An electron in a layer with image forces and an electric field: Temple and Lehmann bounds

In effective atomic units, H = −½ d²/dz² + 0.25/z − 5z acts in the 1D continuum region 0 < z < 1, with ψ = 0 on both walls. The 1/z term is the repulsion from an image charge. The electric force is 5, towards the right wall. Enclose E, the lowest level.

Bounds, including intermediate ones, are rounded outwards (lower ones down, upper ones up). Gaps and percentages come from the printed numbers.

If E < ρ ≤ E₂, the second level, then (H − E)(H − ρ) ≥ 0. That gives Temple's E ≥ ⟨H⟩ − variance/(ρ − ⟨H⟩) whenever ⟨H⟩ < ρ. Since 0.25/z − 5z ≥ −4.75, and the second level without it is at least 19.73, E₂ ≥ 14.98. Rounding down, take ρ = 14.

Put z = x and write ψ = f(x). On 0 < x < 1,
  Hf = [−2x f″ + (1 − 20x²)f]/(4x).
The measure is dx, and f needs f(0) = 0 and f(1) = 0. The first three basis functions are
  f₁ = x − x²,  Hf₁ = 5/4 − (1/4)x − 5x² + 5x³
  f₂ = x² − x³,  Hf₂ = −1 + (13/4)x − (1/4)x² − 5x³ + 5x⁴
  f₃ = x³ − x⁴,  Hf₃ = −3x + (25/4)x² − (1/4)x³ − 5x⁴ + 5x⁵
i, j | ⟨fᵢ, fⱼ⟩ | ⟨fᵢ, Hfⱼ⟩ | ⟨Hfᵢ, Hfⱼ⟩
1, 1 | 1/30 | 5/48 | 199/336
1, 2 | 1/60 | 37/840 | 95/1344
2, 2 | 1/105 | 23/560 | 6241/10080
1, 3 | 1/105 | 41/1680 | 1831/10080
2, 3 | 1/168 | 41/1260 | 13709/20160
3, 3 | 1/252 | 307/10080 | 16799/18480

Alone, f₁ has ⟨H⟩ = 25/8 ≈ 3.125 and variance 8.0022. Subtracting 8.0022/10.875 ≈ 0.736 gives E ≥ 2.389.
The 2×2 secular equation 112ε² − 2520ε + 6599 = 0 has roots 3.0255 and 19.475 (rounded up), so E ≤ 3.0255. Lehmann's vector, which maximizes the Temple bound, is near
  f = 2f₁ + f₂ = 2x − x² − x³,
  Hf = 3/2 + (11/4)x − (41/4)x² + 5x³ + 5x⁴,
with ⟨H⟩ = 1065/352 ≈ 3.026 and variance 6.457. Subtracting 6.457/10.97 ≈ 0.589 gives E ≥ 2.437.
The 3×3 secular equation 192ε³ − 13848ε² + 224432ε − 547189 = 0 has roots 2.9548, 19.367 and 49.804 (rounded up), so E ≤ 2.9548. Lehmann's vector is near
  f = 4f₁ + 6f₂ − 5f₃ = 4x + 2x² − 11x³ + 5x⁴,
  Hf = −1 + (67/2)x − (211/4)x² − (35/4)x³ + 55x⁴ − 25x⁵,
with ⟨H⟩ = 31171/10456 ≈ 2.98116 and variance 0.5774. Subtracting 0.5774/11.02 ≈ 0.05240 gives E ≥ 2.9287.

More polynomials close the gap, which is given relative to Δ = E₂ − E ≈ 15.1:
functions | Ritz upper | Temple with Ritz's vector | Lehmann lower | gap/Δ | seconds
1 | 3.13 | 2.38 | 2.38 | 0.050 | 0.001
2 | 3.03 | 2.43 | 2.45 | 0.038 | 0.002
3 | 2.955 | 2.878 | 2.930 | 0.0017 | 0.003
4 | 2.94947 | 2.94795 | 2.94876 | 4.7e-5 | 0.004
6 | 2.9494263 | 2.9494205 | 2.9494238 | 1.7e-7 | 0.007
8 | 2.9494262151 | 2.9494261928 | 2.9494262070 | 5.4e-10 | 0.01

The lower bound that each floor gives, with three functions (the last is min Hψ/ψ for a polynomial with one node):
floor | ρ | Lehmann
potential's minimum | 14.98 | 2.9350
local energy | 18 | 2.9477
At ρ = 14, raising the lower bound from 2.930 to 2.9494262070 closes 78% of the 3-function gap.

The lowest level of H + gz is concave in g, with slope ⟨z⟩. Local-energy bounds put it above 3.002230 at g = 0.1, above 2.896579 at g = −0.1 and below 2.949427 at g = 0. The two chords give 0.52803 ≤ ⟨z⟩ ≤ 0.52848.